Casimir bounds for a Heisenberg magnet in a field on an infinite decorated chain of four sites per cell

Site i has spin sᵢ and spin vector Sᵢ (ħ = 1). H is the sum of h over all shifts of the site numbers by multiples of 4. Enclose the ground-state energy per cell, e₀, for
  (a) h = 2S₁·S₂ + S₁·S₃ + S₁·S₆ + S₂·S₅ + S₃·S₄ + 5S₃·S₆ − 3(S₁ᶻ + S₂ᶻ + S₃ᶻ + S₄ᶻ), with all spins 1/2
  (b) h = 2S₁·S₂ + 2S₁·S₃ + 2S₁·S₆ + S₂·S₅ + 2S₃·S₄ + S₃·S₆ − 7(S₁ᶻ + S₂ᶻ + S₃ᶻ + S₄ᶻ), with spin 1 on sites 1 and 2; 1/2 on sites 3 and 4

Bounds are rounded outwards (lower ones down, upper ones up). Percentages come from the rounded numbers as printed.

(a) Giving each term its own lowest eigenvalue, e₀ ≥ −57/4. Larger blocks can do better, and the addition of angular momenta solves some of them. Translates of a term count as the same term.

If the spins of two groups of sites add up to p ≥ q, the scalar product of their spin vectors is at least −q(p + 1). Two groups of sites whose spins add up to p and q have, at total spin S, a scalar product of at least [S(S+1) − p(p+1) − q(q+1)]/2. When a block's field μ equals one of its allowed values of S, S(S+1)/2 − μS is least there. Allowing single bonds to take shares of the field, write h as the sum of the left sides in
  2(−S₄ᶻ) ≥ −1
  S₅·S₂ ≥ −(1/2)·(3/2) = −3/4
  2[S₁·S₂ − (S₁ + S₂)ᶻ] ≥ 2[(2 − 2·(3/4))/2 − 1] = −3/2
  S₁·S₃ − (S₁ + S₃)ᶻ ≥ (2 − 2·(3/4))/2 − 1 = −3/4
  S₁·S₆ ≥ −3/4
  4S₆·S₃ ≥ −4·(1/2)·(3/2) = −3
  S₆·S₃ − (S₃ + S₆)ᶻ ≥ −3/4
  S₃·S₄ − (S₃ + S₄)ᶻ ≥ −3/4
The shared terms add up: −2 − 1 = −3 for S₄ᶻ, S₁ᶻ, S₂ᶻ; −1 − 1 − 1 = −3 for S₃ᶻ; 4 + 1 = 5 for S₃·S₆. So e₀ ≥ −37/4 = −9.25.

Allowing stars (a site with some of its neighbours), write h as the sum of the left sides in
  (3/2)(−S₄ᶻ) ≥ −3/4
  (3/2)S₆·S₃ ≥ −(3/2)·(1/2)·(3/2) = −9/8
  (3/2)[S₆·S₃ − (S₃ + S₆)ᶻ] ≥ (3/2)[(2 − 2·(3/4))/2 − 1] = −9/8
  (1/3)[S₆·(S₁ + S₅) − (3/2)(S₁ + S₅ + S₆)ᶻ] ≥ (1/3)[(15/4 − 3/4 − 2)/2 − 9/4] = −7/12
  (2/3)S₆·(S₃ + S₅) ≥ −(2/3)·(1/2)·2 = −2/3
  (1/3)[S₂·(S₁ + S₅) − (3/2)(S₁ + S₂ + S₅)ᶻ] ≥ −7/12
  (2/3)S₆·(S₁ + S₃ + S₅ + S₉) ≥ −(2/3)·(1/2)·3 = −1
  (2/3)[S₃·(S₁ + S₄) − (3/2)(S₁ + S₃ + S₄)ᶻ] ≥ (2/3)[(15/4 − 3/4 − 2)/2 − 9/4] = −7/6
  (1/3)S₃·(S₁ + S₆) ≥ −(1/3)·(1/2)·2 = −1/3
  (1/3)[S₃·(S₄ + S₆) − (3/2)(S₃ + S₄ + S₆)ᶻ] ≥ −7/12
Here −3/2 − (2/3)·(3/2) − (1/3)·(3/2) = −3 for S₄ᶻ, S₃ᶻ; 3/2 + 3/2 + 2/3 + 2/3 + 1/3 + 1/3 = 5 for S₃·S₆; −3/2 − (1/3)·(3/2) − (1/3)·(3/2) − (1/3)·(3/2) = −3 for S₂ᶻ; 1/3 + 2/3 = 1 for S₁·S₆, S₂·S₅; 1/3 + 2/3 + 1/3 + 2/3 = 2 for S₁·S₂; −(1/3)·3 − (1/3)·3 − (2/3)·(3/2) = −3 for S₁ᶻ; 2/3 + 1/3 = 1 for S₁·S₃, S₃·S₄. So e₀ ≥ −95/12 ≥ −7.9167.

Over all pairs of a group with total spin S, Σ Sᵢ·Sⱼ = [S(S+1) − Σ sᵢ(sᵢ+1)]/2. Allowing fully connected groups, write h as the sum of the left sides in
  2(−S₄ᶻ) ≥ −1
  (5/3)S₆·S₃ ≥ −(5/3)·(1/2)·(3/2) = −5/4
  S₆·S₃ − (S₃ + S₆)ᶻ ≥ −3/4
  S₃·S₄ − (S₃ + S₄)ᶻ ≥ −3/4
  S₆·(S₃ + S₅) ≥ −(1/2)·2 = −1
  (2/3)[S₂·(S₁ + S₅) − (3/2)(S₁ + S₂ + S₅)ᶻ] ≥ −7/6
  (1/3)S₆·(S₃ + S₅ + S₉) ≥ −(1/3)·(1/2)·(5/2) = −5/12
  (1/3)[S₁·S₃ + S₁·S₆ + S₃·S₆] ≥ (1/3)(3/4 − 3·(3/4))/2 = −1/4
  (2/3)[S₁·S₃ + S₁·S₆ + S₃·S₆ − (3/2)(S₁ + S₃ + S₆)ᶻ] ≥ (2/3)[(15/4 − 3·(3/4))/2 − 9/4] = −1
Here −2 − 1 = −3 for S₄ᶻ; 5/3 + 1 + 1 + 1/3 + 1/3 + 2/3 = 5 for S₃·S₆; −1 − (2/3)·(3/2) − (2/3)·(3/2) = −3 for S₂ᶻ; −1 − 1 − (2/3)·(3/2) = −3 for S₃ᶻ; 1 + 2/3 + 1/3 = 2 for S₁·S₂; 2/3 + 1/3 = 1 for S₂·S₅; −(2/3)·3 − (2/3)·(3/2) = −3 for S₁ᶻ; 1/3 + 2/3 = 1 for S₁·S₃, S₁·S₆. So e₀ ≥ −91/12 ≥ −7.5834. Allowing bipartite blocks (two groups with every bond between them) gains nothing.

For an upper bound, take the state, repeated every four sites, with
  the singlet S₃·S₆ = −3/4
  S₁ᶻ = S₄ᶻ = 1/2
A bond between separate factors of the state gives ⟨Sᵢᶻ⟩⟨Sⱼᶻ⟩. This gives ⟨h⟩ = 5·(−3/4) − 3 = −27/4 = −6.75.

Hence −7.5834 ≤ e₀ ≤ −6.75, a gap of 12% of the trial energy's depth below the spectrum's mean (at 0). A ring of 12 sites gives −6.946 (uncertified).

(b) Term by term, e₀ ≥ −71/2.

Allowing single bonds to take shares of the field, write h as the sum of the left sides in
  2(−S₃ᶻ) ≥ −1
  5(−S₄ᶻ) ≥ −5/2
  (1/2)[S₅·S₂ − (S₂ + S₅)ᶻ] ≥ (1/2)[(2 − 2·2)/2 − 1] = −1
  (1/2)[S₅·S₂ − 2(S₂ + S₅)ᶻ] ≥ (1/2)[(6 − 2·2)/2 − 4] = −3/2
  2[S₁·S₂ − (S₁ + S₂)ᶻ] ≥ 2[(2 − 2·2)/2 − 1] = −4
  S₁·S₃ ≥ −1
  S₁·S₃ − (3/2)(S₁ + S₃)ᶻ ≥ (15/4 − 2 − 3/4)/2 − 9/4 = −7/4
  2[S₁·S₆ − (S₁ + S₆)ᶻ] ≥ −4
  S₆·S₃ − (3/2)(S₃ + S₆)ᶻ ≥ −7/4
  2[S₃·S₄ − (S₃ + S₄)ᶻ] ≥ −3/2
Here −2 − 1·(3/2) − 1·(3/2) − 2 = −7 for S₃ᶻ; −5 − 2 = −7 for S₄ᶻ; 1/2 + 1/2 = 1 for S₂·S₅; −1/2 − (1/2)·2 − 2 − 1·(3/2) − 2 = −7 for S₁ᶻ; −1/2 − (1/2)·2 − 2 − 2 − 1·(3/2) = −7 for S₂ᶻ; 1 + 1 = 2 for S₁·S₃. So e₀ ≥ −20.

Allowing stars, write h as the sum of the left sides in
  (1/2)(−S₃ᶻ) ≥ −1/4
  5(−S₄ᶻ) ≥ −5/2
  (3/4)[S₅·S₂ − (S₂ + S₅)ᶻ] ≥ (3/4)[(2 − 2·2)/2 − 1] = −3/2
  (1/4)[S₁·S₂ − (S₁ + S₂)ᶻ] ≥ (1/4)[(2 − 2·2)/2 − 1] = −1/2
  2[S₃·S₄ − (S₃ + S₄)ᶻ] ≥ −3/2
  (1/4)[S₁·(S₂ + S₃) − (3/2)(S₁ + S₂ + S₃)ᶻ] ≥ (1/4)[(15/4 − 2 − 15/4)/2 − 9/4] = −13/16
  (1/4)[S₁·(S₂ + S₆) − 2(S₁ + S₂ + S₆)ᶻ] ≥ (1/4)[(6 − 2 − 6)/2 − 4] = −5/4
  (7/4)[S₁·(S₃ + S₆) − (3/2)(S₁ + S₃ + S₆)ᶻ] ≥ (7/4)[(15/4 − 2 − 15/4)/2 − 9/4] = −91/16
  S₆·(S₃ + S₅) − (3/2)(S₃ + S₅ + S₆)ᶻ ≥ (15/4 − 2 − 15/4)/2 − 9/4 = −13/4
  (1/4)[S₂·(S₁ + S₅) − 2(S₁ + S₂ + S₅)ᶻ] ≥ −5/4
Here −1/2 − 2 − (1/4)·(3/2) − (7/4)·(3/2) − 1·(3/2) = −7 for S₃ᶻ; −5 − 2 = −7 for S₄ᶻ; 3/4 + 1/4 = 1 for S₂·S₅; −3/4 − 1/4 − (1/4)·(3/2) − (1/4)·2 − (7/4)·(3/2) − 1·(3/2) − (1/4)·4 = −7 for S₁ᶻ; −3/4 − 1/4 − (1/4)·(3/2) − (1/4)·4 − (7/4)·(3/2) − 1·(3/2) − (1/4)·2 = −7 for S₂ᶻ; 1/4 + 1/4 + 1/4 + 1 + 1/4 = 2 for S₁·S₂; 1/4 + 7/4 = 2 for S₁·S₃, S₁·S₆. So e₀ ≥ −37/2 = −18.5.

Allowing fully connected groups, write h as the sum of the left sides in
  2(−S₃ᶻ) ≥ −1
  5(−S₄ᶻ) ≥ −5/2
  S₁·S₂ − (S₁ + S₂)ᶻ ≥ (2 − 2·2)/2 − 1 = −2
  2[S₃·S₄ − (S₃ + S₄)ᶻ] ≥ −3/2
  (1/2)[S₅·(S₂ + S₇) − (3/2)(S₂ + S₅ + S₇)ᶻ] ≥ (1/2)[(15/4 − 2 − 15/4)/2 − 9/4] = −13/8
  (1/2)[S₅·(S₂ + S₁₀) − 2(S₂ + S₅ + S₁₀)ᶻ] ≥ (1/2)[(6 − 2 − 6)/2 − 4] = −5/2
  (1/2)[S₁·(S₂ + S₃) − (3/2)(S₁ + S₂ + S₃)ᶻ] ≥ −13/8
  (1/2)[S₆·(S₁ + S₅) − 2(S₁ + S₅ + S₆)ᶻ] ≥ −5/2
  S₁·S₃ + S₁·S₆ + S₃·S₆ − (3/2)(S₁ + S₃ + S₆)ᶻ ≥ (15/4 − 2·2 − 3/4)/2 − 9/4 = −11/4
Here −2 − 2 − (1/2)·(3/2) − (1/2)·(3/2) − 1·(3/2) = −7 for S₃ᶻ; −5 − 2 = −7 for S₄ᶻ; 1 + 1/2 + 1/2 = 2 for S₁·S₂; −1 − (1/2)·(3/2) − (1/2)·2 − (1/2)·(3/2) − (1/2)·4 − 1·(3/2) = −7 for S₁ᶻ; −1 − (1/2)·(3/2) − (1/2)·4 − (1/2)·(3/2) − (1/2)·2 − 1·(3/2) = −7 for S₂ᶻ; 1/2 + 1/2 = 1 for S₂·S₅; 1/2 + 1/2 + 1 = 2 for S₁·S₃, S₁·S₆. So e₀ ≥ −18.

Allowing bipartite blocks, write h as the sum of the left sides in
  −S₃ᶻ ≥ −1/2
  5(−S₄ᶻ) ≥ −5/2
  2[S₃·S₄ − (S₃ + S₄)ᶻ] ≥ −3/2
  (1/4)[S₅·(S₂ + S₇) − (3/2)(S₂ + S₅ + S₇)ᶻ] ≥ −13/16
  (1/2)[S₁·(S₂ + S₃) − (3/2)(S₁ + S₂ + S₃)ᶻ] ≥ −13/8
  (1/4)[S₁·(S₃ + S₆) − (3/2)(S₁ + S₃ + S₆)ᶻ] ≥ −13/16
  S₁·S₃ + S₁·S₆ + S₃·S₆ − (5/2)(S₁ + S₃ + S₆)ᶻ ≥ (35/4 − 2·2 − 3/4)/2 − 25/4 = −17/4
  (3/4)[(S₁ + S₅)·(S₂ + S₆) − 2(S₁ + S₂ + S₅ + S₆)ᶻ] ≥ (3/4)[(6 − 2·6)/2 − 4] = −21/4
Here −1 − 2 − (1/4)·(3/2) − (1/2)·(3/2) − (1/4)·(3/2) − 1·(5/2) = −7 for S₃ᶻ; −5 − 2 = −7 for S₄ᶻ; 1/4 + 3/4 = 1 for S₂·S₅; 1/4 + 1/2 + 1/4 + 1 = 2 for S₁·S₃; −(1/4)·(3/2) − (1/2)·(3/2) − (1/4)·(3/2) − 1·(5/2) − (3/4)·4 = −7 for S₁ᶻ, S₂ᶻ; 1/2 + (3/4)·2 = 2 for S₁·S₂; 1/4 + 1 + 3/4 = 2 for S₁·S₆. So e₀ ≥ −69/4 = −17.25.

For an upper bound, take coherent spins in a plane that contains the field, with sites 1 to 4 at 300°, 60°, 0°, 0° from the field in every cell. Each bond gives its coupling times sᵢsⱼ times a cosine, and each site its field term with sᵢ times a cosine. Leaving out any zeros, ⟨h⟩ = 2·(−1/2) + 1/2 + 2·(−1/2) − 1/2 + 1/2 + (1/2)·(1/2) − 7·(1/2) − 7·(1/2) − 7/2 − 7/2 = −61/4 = −15.25.

Hence −17.25 ≤ e₀ ≤ −15.25, a gap of 13% of the trial energy's depth below the spectrum's mean (at 0).